Sharing the kinetic energy among the terms of the Cornell potential for bottomonium

In the continuum in three dimensions, H = −0.2∇² + V(r), in GeV and GeV⁻¹, for two quarks of mass 5, with V(r) = −0.6/r + 0.2r. Bound the lowest level E for ℓ = 0, ℓ = 1 and ℓ = 3 by splitting H into two one-term problems. Errors, in brackets, are relative to the kinetic energy.

Bounds are rounded outwards (lower ones down, upper ones up), and the scaled levels ε are rounded down. Errors come from the printed numbers.

Give each term a share x of T = −0.2∇². The lowest level of a sum is at least the sum of the lowest levels, which by scaling are 1.8ε/x for −0.6/r and 0.2x^(1/3) ε for 0.2r. Each ε is the level for coefficients of unit size. It depends on λ, where the centrifugal term is (λ² − ¼)/r². For −1/r, ε = −1/(1 + 2λ)². Validated node counts bound ε from below in the other cases. The best shares make ⟨T⟩ equal in the pieces' own ground states. Next, λ²/r² can have its own shares y, so that a piece's kinetic part is proportional to x(−d²/dr² − 1/(4r²)) + yλ²/r², and its own λ is λ√(y/x). The best y make the pieces agree on ⟨1/r²⟩ too. Moments are uncertified, as is a piece's slack, which is its energy in the true state minus its lowest level. Errors are measured from the middle of the true level's interval.

For ℓ = 0, λ = 0.5, and the true level has −0.269377 < E < −0.269376, ⟨T⟩ ≈ 0.603 and ⟨1/r²⟩ ≈ 5.77. With ε = −0.25 and 2.3381, equal shares give −0.9000 + 0.3712, or E ≥ −0.529 (43%), and ⟨T⟩ ≈ 1.80 and 0.247. Shares 0.867 and 0.133 give −0.5190 + 0.2387, or E ≥ −0.281 (1.9%), with ⟨T⟩ ≈ 0.599 and 0.598, and ⟨1/r²⟩ ≈ 5.99 and 4.32. With both kinds of share:
term | x | y | own λ | ε | level | ⟨1/r²⟩ | share of slack
−0.6/r | 0.8 | 0.9293 | 0.53889 | −0.231632 | −0.52117 | 5.82 | 25%
0.2r | 0.2 | 0.0707 | 0.29728 | 2.10439 | 0.24613 | 5.82 | 75%
This sums to E ≥ −0.2751 (0.95%), so y removes 51% of the error. The radial function exp(−½r/b) has ⟨H⟩ ≈ 0.05/b² − 0.3/b + 0.6b. At b = 0.286 that is 0.61128 − 1.04895 + 0.17160, so E ≤ −0.2660 (0.56%). The radial function exp(−½(r/b)^1.1) has ⟨H⟩ ≈ 0.0705863/b² − 0.3558225/b + 0.490797b. At b = 0.342 that is 0.603487 − 1.040417 + 0.167853, so E ≤ −0.26907 (0.051%).

For ℓ = 1, λ = 1.5, and the true level has 0.318121 < E < 0.318122, ⟨T⟩ ≈ 0.378 and ⟨1/r²⟩ ≈ 0.579. With ε = −0.0625 and 3.36125, equal shares give −0.22500 + 0.53357, or E ≥ 0.3085 (2.5%), and ⟨T⟩ ≈ 0.450 and 0.356. Shares 0.545 and 0.455 give −0.20642 + 0.51705, or E ≥ 0.3106 (2.0%), with ⟨T⟩ ≈ 0.379 and 0.379, and ⟨1/r²⟩ ≈ 0.631 and 0.531. With both kinds of share:
term | x | y | own λ | ε | level | ⟨1/r²⟩
−0.6/r | 0.35 | 0.626 | 2.0061 | −0.0398068 | −0.20472 | 0.582
0.2r | 0.65 | 0.374 | 1.1378 | 3.01077 | 0.52161 | 0.583
This sums to E ≥ 0.3168 (0.35%), so y removes 82% of the error. The radial function r exp(−½(r/b)^1.4) has ⟨H⟩ ≈ 0.1960606/b² − 0.293463/b + 0.482821b. At b = 0.721 that is 0.377155 − 0.407022 + 0.348114, so E ≤ 0.31825 (0.034%).

For ℓ = 3, λ = 3.5, and the true level has 0.8086398 < E < 0.8086399, ⟨T⟩ ≈ 0.411 and ⟨1/r²⟩ ≈ 0.137. With ε = −0.015625 and 5.05092, equal shares give −0.0563 + 0.8018, or E ≥ 0.745 (15%), and ⟨T⟩ ≈ 0.113 and 0.535. Shares 0.261 and 0.739 give −0.10776 + 0.91330, or E ≥ 0.8055 (0.76%), with ⟨T⟩ ≈ 0.413 and 0.412, and ⟨1/r²⟩ ≈ 0.147 and 0.135. With both kinds of share:
term | x | y | own λ | ε | level | ⟨1/r²⟩
−0.6/r | 0.12 | 0.29 | 5.4410 | −0.00708313 | −0.106247 | 0.137
0.2r | 0.88 | 0.71 | 3.1438 | 4.77276 | 0.914732 | 0.137
This sums to E ≥ 0.80848 (0.039%), so y removes 95% of the error. The radial function r³ exp(−½(r/b)^1.6) has ⟨H⟩ ≈ 0.45991484/b² − 0.2245814/b + 0.576615759b. At b = 1.06 that is 0.40932257 − 0.21186925 + 0.61121270, so E ≤ 0.808667 (0.0066%).